Raising a lower bound with batches of operators: 6 electrons in 5 orbitals of formaldonitrone

Formaldonitrone (CH₃NO, SMILES C=[NH+][O-]). Bond lengths in Å: C–N 1.29; N–O 1.24; N–H6 1.04. We keep 6 electrons in 5 delocalized RHF/def2-SVP orbitals, named by their main parts, and freeze the other 18. Filled in the mean field: 1 = σ(N–H6), 2 = π(C–N) + p(O), 3 = π(C–N) − p(O). Empty: 4 = π*(C–N–O), 5 = σ*(N–H6).

Let a_p and b_p remove an up and a down electron from orbital p, and E_pq = a_p†a_q + b_p†b_q. Then H = Σ h_pq E_pq + ½ Σ (pq|rs) (E_pq E_rs − δ_qr E_ps) is defined by these rounded integrals, with h_pq = h_qp and (pq|rs) = (qp|rs) = (rs|pq). Any others are set to zero. That can drop small repulsion integrals, apart from their mean field, which we add to h. With that and the rounding, this H is only a model of the active space. Energies are in millihartree.
h11 = −3213, h22 = −2742, h33 = −2163, h44 = −2164, h55 = −2123, h15 = −359, h23 = 4, h24 = 367, h34 = 248
(11|11) = 787, (11|22) = 456, (11|33) = 323, (11|44) = 434, (11|55) = 676, (22|22) = 503, (22|33) = 424, (22|44) = 460, (22|55) = 418, (33|33) = 453, (33|44) = 409, (33|55) = 305, (44|44) = 494, (44|55) = 396, (55|55) = 650
(12|12) = 25, (13|13) = 4, (14|14) = 25, (15|15) = 167, (23|23) = 124, (24|24) = 109, (25|25) = 12, (34|34) = 122, (35|35) = 2, (45|45) = 14
(11|15) = 67, (11|23) = 43, (11|24) = −140, (11|34) = −52, (22|15) = 102, (22|23) = −19, (22|24) = −76, (22|34) = −72, (33|15) = 52, (33|23) = −62, (33|24) = 30, (33|34) = −51, (44|15) = 101, (44|23) = 42, (44|24) = −52, (44|34) = 9, (55|15) = 17, (55|23) = 32, (55|24) = −118, (55|34) = −48
(12|13) = 8, (12|14) = −24, (12|25) = 14, (12|35) = 5, (12|45) = −16, (13|14) = −8, (13|25) = 5, (13|35) = 2, (13|45) = −5, (14|25) = −15, (14|35) = −5, (14|45) = 17, (15|23) = 15, (15|24) = −55, (15|34) = −20, (23|24) = −42, (23|34) = 95, (24|34) = 27, (25|35) = 4, (25|45) = −13, (35|45) = −5

E₀ is the lowest energy of this finite-basis H for N↑ = 3 up and N↓ = 3 down electrons. Write u_p = a_p†a_p and d_p = b_p†b_p for the occupations. ⟨H⟩ is linear in the moments, the expectation values of normal-ordered products, which make up the reduced density matrices (RDMs). As H is real, we can take the state to be real, so that a product and its adjoint have the same moment. We also average every state over exchanging up and down, so that ⟨d1⟩ = ⟨u1⟩ and so on. Minimizing ⟨H⟩ over all values of the moments that meet a chosen set of necessary conditions is a semidefinite program, and gives a lower bound (the variational 2-RDM method, or bootstrap).

The N-representability conditions that we impose are:
- Sum rules: ⟨(N↑ − 3)X⟩ = ⟨(N↓ − 3)X⟩ = 0, where X is 1, a_p†a_q or b_p†b_q.
- Box bounds: a product of occupations has a moment between 0 and 1, and any other moment is within ±0.5.
- ⟨A†A⟩ ≥ 0 for each single operator A that is a product of one or two creators or annihilators.
- The square O†O has ⟨O†O⟩ ≥ 0 for every real combination O of the operators in a chosen basis, so that their moment matrix ⟨A†B⟩ is positive semidefinite. It has a block for each way of changing N↑ and N↓, up to exchanging them: a†a (with b†b and 1), a†b, aa, ba, a†a†, a†b†, a and a†. Complete blocks give the P (pair), Q (hole pair) and G (particle–hole) conditions.

This H is small enough to diagonalize, so we do that first. To make a trial state, we take the main kets of the exact lowest state, and optimize and round their amplitudes. This trial state, which we don't normalize, gives an upper bound. In its kets, pq creates the singlet pair a_p†b_q† + a_q†b_p†, and pp creates a_p†b_p†.
ψ = 200|11 22 33⟩ − 40|11 22 44⟩ − 18|22 33 55⟩ − 17|11 33 44⟩ + 11|11 23 44⟩ + 4|22 44 55⟩ + 3|11 22 34⟩ − 3|11 24 33⟩ − 3|12 33 45⟩ + 3|15 24 33⟩ − 2|13 22 45⟩ + 2|15 22 44⟩ − 2|22 33 44⟩ + 2|33 44 55⟩ − |15 22 33⟩ − |23 44 55⟩
Its energy is U ≈ −10044.411, and its correlation energy, counted from its first ket, is 57. The orbitals hold 1.98, 1.98, 1.92, 0.11 and 0.02 electrons, each rounded separately. By the gap we mean U minus the lower bound, and by a gain or loss a rise or fall of the lower bound. We also solve with complete blocks beforehand, and use that bound and E₀ to judge our progress and decide when to stop.

We start from the 84 operators that come nearest to annihilating ψ, and add 12 by a quick search that, after each solve, takes the candidate with the highest estimated gain per operator. That gives this basis:
Block a†a: all but the constant, u1, u2, a3†a1, u3, a4†a1, a4†a2, a4†a3, a5†a1, a5†a3, d1, d2, b3†b1, b3†b2, d3, b3†b4, b4†b1, b5†b2, b5†b3 and b5†b4
Block a†b: all but a3†b1, a3†b2, a3†b4, a5†b1, a5†b2, a5†b3 and a5†b4
Block aa: a5a1, a5a2, a4a3, a5a3, a5a4
Block ba: b5a1, b5a2, b4a3, b5a3, b3a4, b5a4, b1a5, b2a5, b3a5, b4a5, b5a5
Block a†a†: all but a2†a5†, a3†a5† and a4†a5†
Block a†b†: all but a3†b5†, a4†b5†, a5†b3†, a5†b4† and a5†b5†
Block a: a4, a5
Block a†: a1†, a2†
The bound is then −10070.96.

For a large molecule, one solve for each operator is too slow, so here we add batches of up to 5. A candidate is an operator or small group that would give its block a negative eigenvalue at the minimizer, and its square is that of the lowest eigenvector. In each round we shortlist up to 80 candidates, by cheap estimates that use ψ. Choices are made before rounding, and ties or very near ties are broken arbitrarily. Gains, losses and computed bounds follow from the rounded gaps, so a very small gain or loss shows as zero. Moments, matrix entries, weights and other diagnostics are each rounded from unrounded values, so they can disagree in the last digits, or show as zero when small. Numbers are computed in floating point unless they are called proved. Proved bounds are rounded outwards, and the windows between them come from the printed numbers, as do percentages. By the minimizer we mean the optimal moments, taken near their analytic centre if they aren't unique.

If a square averages to −v at the minimizer, forcing it up to zero should raise the bound by about kv²/2, where k is its stiffness. A new operator often gains more than that, since it allows other squares too. One extra solve gives the stiffness of every square: 1/k = gᵀ(∇²Φ)⁻¹g, where g is the gradient of that average with respect to the independent moments, and Φ = −μ Σ log det is the interior-point solver's barrier, summed over the blocks and scalar inequalities, at the central path's point with μ = gap/200.

Candidates can overlap, if they push the minimizer the same way. With C_ij = g_iᵀ(∇²Φ)⁻¹g_j, the overlap of two is C_ij/√(C_ii C_jj), and a batch's joint estimate is the maximum of w·v − wᵀCw/2 over weights w ≥ 0. We fill batches in several ways: by violation per operator, by estimate per operator, by whatever adds most to the joint estimate per operator, and by estimate within each of the two most promising blocks, if that gives a full batch that is new. We then solve again for each batch and keep the best. The gains of single candidates and pairs are shown only for comparison, and the pairs are mostly those with the lowest and highest overlaps.

The dual solution is a certificate: it writes ⟨H⟩ as the bound plus nonnegative terms, such as weighted squares. A term's slack is its value in ψ, so the slacks add up to the gap and show where the bound, or ψ, falls short. In a tight certificate, an operator's square can therefore have a large weight only if the operator nearly annihilates ψ. A certificate's split into squares isn't unique, so squares that we quote in different places can come from different splits.

Round 1. The gap is 26.55.
Slack in each block or other part of the certificate, leaving out any that rounds to zero: box bounds 2.0, a†a 16.1, a†b 6.5, a†a† 0.4, a†b† 1.6.
Terms with most slack, taking at most one from each block: the square of a1†a5 − 0.26 a2†a4 − 0.2 b2†b4 + 0.2 b1†b5 + … with weight 941 has 8; the square of a4†b5 − 0.72 a2†b1 − 0.41 a1†b4 + 0.41 a2†b5 + … with weight 354 has 3.5; 4.0(0.5 + ⟨a3†b3†b5a5⟩) has 2.0.
The candidates in any of the batches:
add | lowest eigenvector of the enlarged matrix | eigenvalue −v | eigenvector's square in ψ | k | kv²/2 | gain
a4†a2 | 0.8 a1†a5 − 0.6 b2†b4 + 0.2 b5†b1 − 0.1 a4†a2 + … | −0.014 | 0.012 | 27000 | 2.6 | 4.38
a4†a3 | 0.9 a1†a5 − 0.4 b2†b4 + 0.2 b5†b1 − 0.1 a4†a3 + … | −0.010 | 0.014 | 30000 | 1.5 | 2.25
a5†a1 | 0.7 b1†b5 − 0.5 a2†a4 − 0.5 a3†a4 + 0.2 a5†a1 + … | −0.030 | 0.017 | 15000 | 6.8 | 8.45
a5†a3 | 0.9 b3†b5 + 0.4 a5†a3 − 0.2 b1†b4 + 0.2 a1†a4 + … | −0.22 | 0.16 | 240 | 5.8 | 3.13
b3†b4 | 0.8 a1†a5 − 0.4 b2†b4 + 0.3 b3†b4 − 0.1 u5 + … | −0.0024 | 0.0052 | 62000 | 0.18 | 0.65
b5†b3 | 0.9 a3†a5 + 0.4 b5†b3 − 0.2 a1†a4 + 0.2 b1†b4 + … | −0.22 | 0.16 | 240 | 5.8 | 2.91
a5†b1 | 0.8 a1†b5 − 0.4 a2†b4 + 0.4 a2†b3 − 0.2 a5†b1 + … | −0.033 | 0.019 | 5700 | 3.1 | 4.41
a5†b3 | 0.9 a3†b5 − 0.4 a5†b3 + 0.06 a2†b5 + … | −0.20 | 0.15 | 240 | 4.8 | 1.69
b3a3 | 0.9 b5a5 + 0.4 b3a3 − 0.07 b4a3 − 0.07 b3a4 + … | −0.20 | 0.16 | 240 | 4.8 | 1.54
a3†b5† | 0.7 a1†b2† + 0.7 a3†b5† + 0.1 a4†b1† − 0.1 a2†b5† + … | −0.072 | 0.017 | 250 | 0.65 | 0.55
a4†b5† | 0.8 a1†b2† + 0.4 a1†b3† − 0.3 a1†b4† − 0.1 a4†b5† + … | −0.011 | 0.011 | 17000 | 1.0 | 1.14
a5†b3† | 0.7 a2†b1† + 0.7 a5†b3† + 0.1 a1†b4† − 0.1 a5†b2† + … | −0.072 | 0.017 | 250 | 0.65 | 0.55
a5†b4† | 0.8 a2†b1† + 0.4 a3†b1† − 0.3 a4†b1† − 0.1 a5†b4† + … | −0.011 | 0.011 | 17000 | 1.0 | 1.14
a5†b5† | 0.9 a3†b3† + 0.4 a5†b5† + 0.3 a1†b1† + 0.1 a4†b4† + … | −0.22 | 0.14 | 270 | 6.5 | 5.58
Some pairs of them:
one | other | overlap | gain from both
a4†a2 | a4†a3 | −0.60 | 7.82
a5†a1 | b5†b3 | 0.05 | 10.56
a3†b5† | a5†b3† | 1.00 | 0.56
a4†b5† | a5†b4† | 1.00 | 1.43
The batches:
filled by | candidates | sum of estimates | joint estimate | gain
most violated | a5†b5†; a5†a3; b5†b3; b3a3; a5†b3 | 27.7 | 6.7 | 7.10
highest estimates | a5†a1; a5†b5†; a5†a3; b5†b3; b3a3 | 29.7 | 13 | 13.76
best joint estimate | a5†a1; a5†b5†; a4†a2; b3†b4; a5†b1 | 19.18 | 21 | 17.62
block a†a only | a5†a1; a5†a3; b5†b3; a4†a2; a4†a3 | 22.5 | 16 | 11.75
block a†b† only | a5†b5†; a4†b5†; a5†b4†; a3†b5†; a5†b3† | 9.80 | 8.4 | 9.96
We keep a4†a2, a5†a1, b3†b4, a5†b1 and a5†b5†. To see why b1†b5 and a5†a1 go together, note that b1†b5|22 33 55⟩ = a5†a1|11 22 33⟩. These kets have amplitudes −18 and 200 in ψ, so they cancel in b1†b5 + 0.09 a5†a1. Its square averages to 0.0013 in ψ, against 0.0094 for b1†b5 alone. The new certificate has a5†a1 in the square of b1†b5 + 0.72 a1†a5 − 0.38 b2†b4 + 0.12 a5†a1 + …, with weight 442, and its cross terms with a5†a1 supply 110 of the coefficient 334 of ⟨a1†b1†b5a5⟩ in ⟨H⟩.

Round 2. The gap is 8.93.
Slack by part: a†a 3.5, a†b 4.0, a†a† 0.3, a†b† 1.1.
Terms with most slack: the square of a4†b5 + 0.44 a2†b5 − 0.4 a1†b4 + 0.36 a3†b5 + … with weight 291 has 2.3; the square of b1†b5 + 0.86 a1†a5 − 0.49 b2†b4 − 0.38 a3†a4 + … with weight 344 has 1.2.
The candidates in any of the batches:
add | eigenvector | −v | in ψ | k | kv²/2 | gain
a3†a1 | 0.7 b2†b5 + 0.5 a3†a1 − 0.3 b4†b5 − 0.2 a2†a1 + … | −0.019 | 0.0082 | 1100 | 0.20 | 0.63
a4†a1 | 0.6 b2†b5 + 0.5 b3†b5 + 0.4 a2†a1 − 0.05 a4†a1 + … | −0.0024 | 0.0031 | 74000 | 0.21 | 0.41
d2 | 0.6 a2†a4 + 0.6 b2†b4 + 0.4 b1†b5 + 0.04 d2 + … | −0.0016 | 0.0011 | 73000 | 0.09 | 0.21
b3†b1 | 0.7 a2†a5 + 0.5 b3†b1 − 0.3 a4†a5 − 0.2 b2†b1 + … | −0.019 | 0.0080 | 1100 | 0.20 | 0.58
a3†b1 | 0.7 a4†b5 + 0.5 a3†b5 − 0.4 a2†b1 + 0.3 a3†b1 + … | −0.0018 | 0.0036 | 48000 | 0.08 | 0.24
a3†b2 | 0.8 a1†b5 − 0.5 a3†b2 − 0.3 a2†b3 + 0.1 a2†b2 + … | −0.017 | 0.0053 | 980 | 0.14 | 0.30
a3†b4 | 0.7 a3†b4 + 0.7 a1†b5 − 0.2 a4†b4 − 0.1 a4†b3 + … | −0.0062 | 0.00044 | 2300 | 0.04 | 0.15
a5†b2 | 0.9 a1†b4 − 0.3 a2†b5 + 0.3 a1†b2 + 0.04 a5†b2 + … | −0.0015 | 0.0016 | 180000 | 0.20 | 0.34
a5†b4 | 0.6 a1†b4 + 0.5 a4†b5 − 0.4 a3†b5 − 0.2 a5†b4 + … | −0.0011 | 0.0037 | 59000 | 0.04 | 0.14
b1a1 | b5a5 − 0.1 b4a3 − 0.1 b3a4 + 0.1 b1a1 + … | −0.011 | 0.0010 | 11000 | 0.67 | 1.09
b2a2 | 0.8 b5a5 − 0.3 b5a1 − 0.3 b1a5 + 0.012 b2a2 + … | −0.00014 | 0.0067 | 9200 | <0.01 | 0.00
b4a2 | 0.8 b5a5 − 0.4 b4a3 − 0.2 b4a2 − 0.2 b3a4 + … | −0.0015 | 0.0070 | 5100 | 0.01 | 0.00
b3a3 | 0.8 b5a5 − 0.3 b5a1 − 0.3 b1a5 + 0.008 b3a3 + … | −0.000059 | 0.0065 | 9000 | <0.01 | 0.00
b2a4 | 0.8 b5a5 − 0.4 b3a4 − 0.2 b2a4 − 0.2 b4a3 + … | −0.0015 | 0.0070 | 5100 | 0.01 | 0.00
a3†b5† | 0.8 a1†b2† + 0.5 a3†b5† − 0.3 a1†b4† − 0.2 a2†b5† + … | −0.018 | 0.0086 | 1100 | 0.18 | 0.41
a4†b5† | 0.6 a2†b1† + 0.5 a1†b3† + 0.4 a1†b2† − 0.06 a4†b5† + … | −0.0035 | 0.0037 | 90000 | 0.55 | 0.52
a5†b3† | 0.8 a2†b1† + 0.5 a5†b3† − 0.3 a4†b1† − 0.2 a5†b2† + … | −0.018 | 0.0086 | 1100 | 0.18 | 0.41
a5†b4† | 0.6 a1†b2† + 0.5 a3†b1† + 0.4 a2†b1† − 0.06 a5†b4† + … | −0.0035 | 0.0037 | 90000 | 0.55 | 0.52
Some pairs of them:
one | other | overlap | gain from both
a4†a1 | b2a2 | 0.18 | 0.42
a3†b4 | a5†b4 | −0.39 | 0.44
a3†b5† | a5†b3† | 1.00 | 0.41
a4†b5† | a5†b4† | 1.00 | 1.21
The batches:
filled by | candidates | sum of estimates | joint estimate | gain
most violated | a3†a1; b3†b1; a3†b5†; a5†b3†; a3†b2 | 0.90 | 0.20 | 0.74
highest estimates | b1a1; a4†b5†; a5†b4†; a4†a1; a5†b2 | 2.18 | 1.4 | 2.61
best joint estimate | b1a1; a4†b5†; a3†b4; a3†b2; d2 | 1.49 | 2.0 | 3.00
block ba only | b1a1; b4a2; b2a4; b2a2; b3a3 | 0.69 | 0.67 | 1.15
block a†b only | a5†b2; a3†b2; a3†b1; a3†b4; a5†b4 | 0.50 | 0.63 | 1.43
We keep d2, a3†b2, a3†b4, b1a1 and a4†b5†.

Round 3. The gap is 5.93.
Terms with most slack: the square of a1†b4 − 0.97 a4†b5 − 0.88 a2†b5 + 0.63 a2†b1 + … with weight 83 has 1.1; the square of b2†b1 − 0.88 b4†b5 − 0.7 b2†b5 + 0.57 a2†a1 + … with weight 97 has 0.7.
The candidates in any of the batches:
add | eigenvector | −v | in ψ | k | kv²/2 | gain
1 | 0.5 b1†b5 + 0.5 a1†a5 + 0.4 d2 − 0.4 + … | −0.0032 | 0.0013 | 120000 | 0.61 | 1.05
u1 | 0.4 d2 − 0.4 u1 + 0.4 b1†b5 + 0.4 a1†a5 + … | −0.0050 | 0.0018 | 97000 | 1.2 | 1.80
u3 | 0.6 a1†a5 + 0.5 b1†b5 − 0.3 u3 + 0.3 d2 + … | −0.0053 | 0.0024 | 33000 | 0.46 | 1.04
a4†a3 | 0.6 b1†b5 − 0.5 b2†b4 + 0.4 a1†a5 − 0.09 a4†a3 + … | −0.000074 | 0.00075 | 1200000 | <0.01 | 0.02
d1 | 0.4 b1†b5 − 0.4 d5 + 0.4 d2 − 0.4 d1 + … | −0.0045 | 0.0021 | 130000 | 1.3 | 1.83
b3†b1 | 0.7 b2†b5 − 0.5 b2†b1 + 0.4 b3†b5 + 0.3 b3†b1 + … | −0.0034 | 0.0032 | 17000 | 0.10 | 0.15
d3 | 0.6 a1†a5 + 0.5 b1†b5 − 0.3 d3 + 0.3 d2 + … | −0.0043 | 0.0022 | 43000 | 0.40 | 1.03
b2a2 | b5a5 + 0.09 b1a1 − 0.09 b5a1 + 0.017 b2a2 + … | −0.00027 | 0.00039 | 570000 | 0.02 | 0.05
b4a2 | b5a5 − 0.2 b4a3 − 0.2 b4a2 + 0.09 b1a1 + … | −0.00077 | 0.00071 | 88000 | 0.03 | 0.08
a5†b4† | 0.6 a1†b2† + 0.6 a2†b1† + 0.3 a1†b3† − 0.06 a5†b4† + … | −0.0026 | 0.0026 | 140000 | 0.47 | 0.32
Some pairs of them:
one | other | overlap | gain from both
1 | d3 | 0.96 | 2.66
1 | b2a2 | −0.18 | 1.15
u3 | d3 | 0.97 | 1.08
a4†a3 | d1 | −0.35 | 1.91
The batches:
filled by | candidates | sum of estimates | joint estimate | gain
most violated | u3; u1; d1; d3; b3†b1 | 3.46 | 1.4 | 2.78
highest estimates | d1; u1; 1; a5†b4†; u3 | 4.04 | 1.7 | 2.89
best joint estimate | d1; a5†b4†; a4†a3; b2a2; b4a2 | 1.82 | 2.3 | 2.28
block a†a only | d1; u1; 1; u3; d3 | 3.97 | 1.4 | 2.76
We keep the constant, u1, u3, d1 and a5†b4†. Note that u1|11 22 33⟩ = |11 22 33⟩. So this ket of ψ is annihilated by u1 − 1. Its square averages to 0.010 in ψ, against 1.0 for u1 alone. The new certificate has u1 in the square of u5 − b1†b5 − 0.89 a1†a5 + 0.69 u1 − 1.32 + …, with weight 211, and its cross terms with u1 supply −261 of the coefficient −1436 of ⟨a1†a5⟩ in ⟨H⟩.

Round 4. The gap is 3.04.
Slack by part: a†a 1.99, a†b 0.25, ba 0.01, a†a† 0.19, a†b† 0.60.
The candidates in any of the batches:
add | eigenvector | −v | in ψ | k | kv²/2 | gain
a3†a1 | 0.5 b2†b5 − 0.5 a2†a1 − 0.4 b1†b4 + 0.1 a3†a1 + … | −0.00041 | 0.0017 | 240000 | 0.02 | 0.05
a4†a1 | 0.6 b1†b4 − 0.5 b2†b5 + 0.3 a4†a5 + 0.04 a4†a1 + … | −0.00094 | 0.0021 | 260000 | 0.11 | 0.22
b3†b1 | 0.6 b2†b1 − 0.4 b4†b5 + 0.4 a2†a1 − 0.1 b3†b1 + … | −0.00032 | 0.0020 | 230000 | 0.01 | 0.03
b4†b1 | 0.5 a1†a4 + 0.4 b4†b5 − 0.4 b2†b1 + 0.03 b4†b1 + … | −0.00061 | 0.0020 | 200000 | 0.04 | 0.09
b5†b2 | 0.6 b2†b5 − 0.4 b4†b5 + 0.4 a2†a5 + 0.008 b5†b2 + … | −0.000042 | 0.0020 | 1100000 | <0.01 | 0.01
b5†b4 | 0.6 b2†b5 + 0.6 a2†a5 − 0.3 b1†b4 − 0.1 b5†b4 + … | −0.00023 | 0.0018 | 590000 | 0.02 | 0.04
b2a2 | b5a5 + 0.09 b1a1 − 0.03 b4a3 + 0.017 b2a2 + … | −0.00030 | 0.00033 | 590000 | 0.03 | 0.05
b2a2, b3a3, b4a4 | 0.8 b5a5 + 0.6 b4a4 + 0.1 b3a3 + 0.09 b1a1 + … | −0.010 | 0.0029 | 4400 | 0.22 | 0.31
b3a2 | b5a5 + 0.09 b1a1 − 0.03 b1a5 + 0.011 b3a2 + … | −0.00011 | 0.00014 | 1200000 | 0.01 | 0.02
b4a2 | 0.9 b5a5 − 0.3 b4a3 − 0.2 b4a2 + 0.09 b1a1 + … | −0.0014 | 0.0011 | 47000 | 0.05 | 0.10
b4a2, b4a4 | 0.9 b5a5 − 0.2 b4a3 − 0.2 b4a2 + 0.2 b4a4 + … | −0.0029 | 0.0024 | 59000 | 0.25 | 0.33
b2a4 | 0.9 b5a5 − 0.3 b3a4 − 0.2 b2a4 + 0.09 b1a1 + … | −0.0014 | 0.0011 | 47000 | 0.05 | 0.10
Some pairs of them:
one | other | overlap | gain from both
a3†a1 | b3†b1 | 0.90 | 0.06
a3†a1 | b2a2 | 0.15 | 0.09
b5†b2 | b4a2, b4a4 | −0.43 | 0.36
b4a2 | b2a4 | 1.00 | 0.11
The batches:
filled by | candidates | sum of estimates | joint estimate | gain
most violated | b2a2, b3a3, b4a4; b4a2; b2a4 | 0.32 | 0.38 | 0.53
highest estimates | b4a2, b4a4; a4†a1; b2a4; b4†b1 | 0.45 | 0.30 | 0.55
best joint estimate | b4a2, b4a4; b5†b2; b2a2; a4†a1 | 0.39 | 0.36 | 0.58
block ba only | b4a2, b4a4; b2a4; b2a2; b3a2 | 0.34 | 0.29 | 0.49
block a†a only | a4†a1; b4†b1; a3†a1; b5†b4; b3†b1 | 0.20 | 0.15 | 0.28
We keep a4†a1, b5†b2, b2a2, b4a2 and b4a4.

With 20 operators added, the bound is −10046.869 and the gap is 2.458. We stop here, because little is left to gain in this way.

To judge what completing one block would gain, we can add up kv²/2 over the negative eigenvectors that it would have at the last minimizer:
block | lowest eigenvalue | Σ kv²/2 | gain
a†a | −0.00066 | 0.10 | 0.225
a†b | 0 | 0 | 0.000
aa | 0.0004 | 0 | 0.000
ba | −0.0065 | 0.12 | 0.146
a†a† | 0 | 0 | 0.000
a†b† | −0.00017 | 0.005 | 0.009
Completing every block, which gives all of P, Q and G, would leave a gap of 2.115. Adding the T1 and T2 conditions as well, ⟨O†O + OO†⟩ ≥ 0 for every cubic O, would leave 0.290.

The sum-of-squares certificate for the conditions that we chose, rounded to rational numbers and verified in exact arithmetic, proves E₀ ≥ −10046.869. These are some of its main squares:
weight | operator | slack
569 | b1†b5 + 0.74 a1†a5 − 0.36 u5 − 0.28 u1 + … | 0.26
411 | a2†a4 − 0.43 d1 + 0.39 b2†b4 + 0.63 + … | 0.17
373 | a1†b1† + 0.17 a2†b2† + 0.11 a1†b5† + 0.11 a5†b1† + … | 0.17
302 | a3†b3† + 0.43 a2†b2† − 0.35 a2†b3† − 0.35 a3†b2† + … | 0.02
244 | a3†b4 − 0.38 a2†b3 + 0.36 a3†b3 − 0.25 a2†b4 + … | 0.03
224 | a2†b4 − 0.45 a1†b5 + 0.25 a1†b1 + 0.17 a2†b3 + … | 0.04
Since b1†b5 takes an electron from the nearly empty σ*(N–H6), it nearly annihilates ψ, and its square averages to only 0.0094 there.
Note that d1|11 22 33⟩ = |11 22 33⟩. So this ket of ψ is annihilated by d1 − 1. Its square averages to 0.010 in ψ, against 1.0 for d1 alone.
Since a1†b1† puts an electron into the nearly full σ(N–H6), it nearly annihilates ψ, and its square averages to only 0.0082 there.

With the trial state, we have proved −10046.869 ≤ E₀ ≤ −10044.410, a window of 2.459, or 4.3% of ψ's correlation energy. Our earlier diagonalization gave E₀ ≈ −10044.670, so the lower bound is off by 2.199 and the upper by 0.260.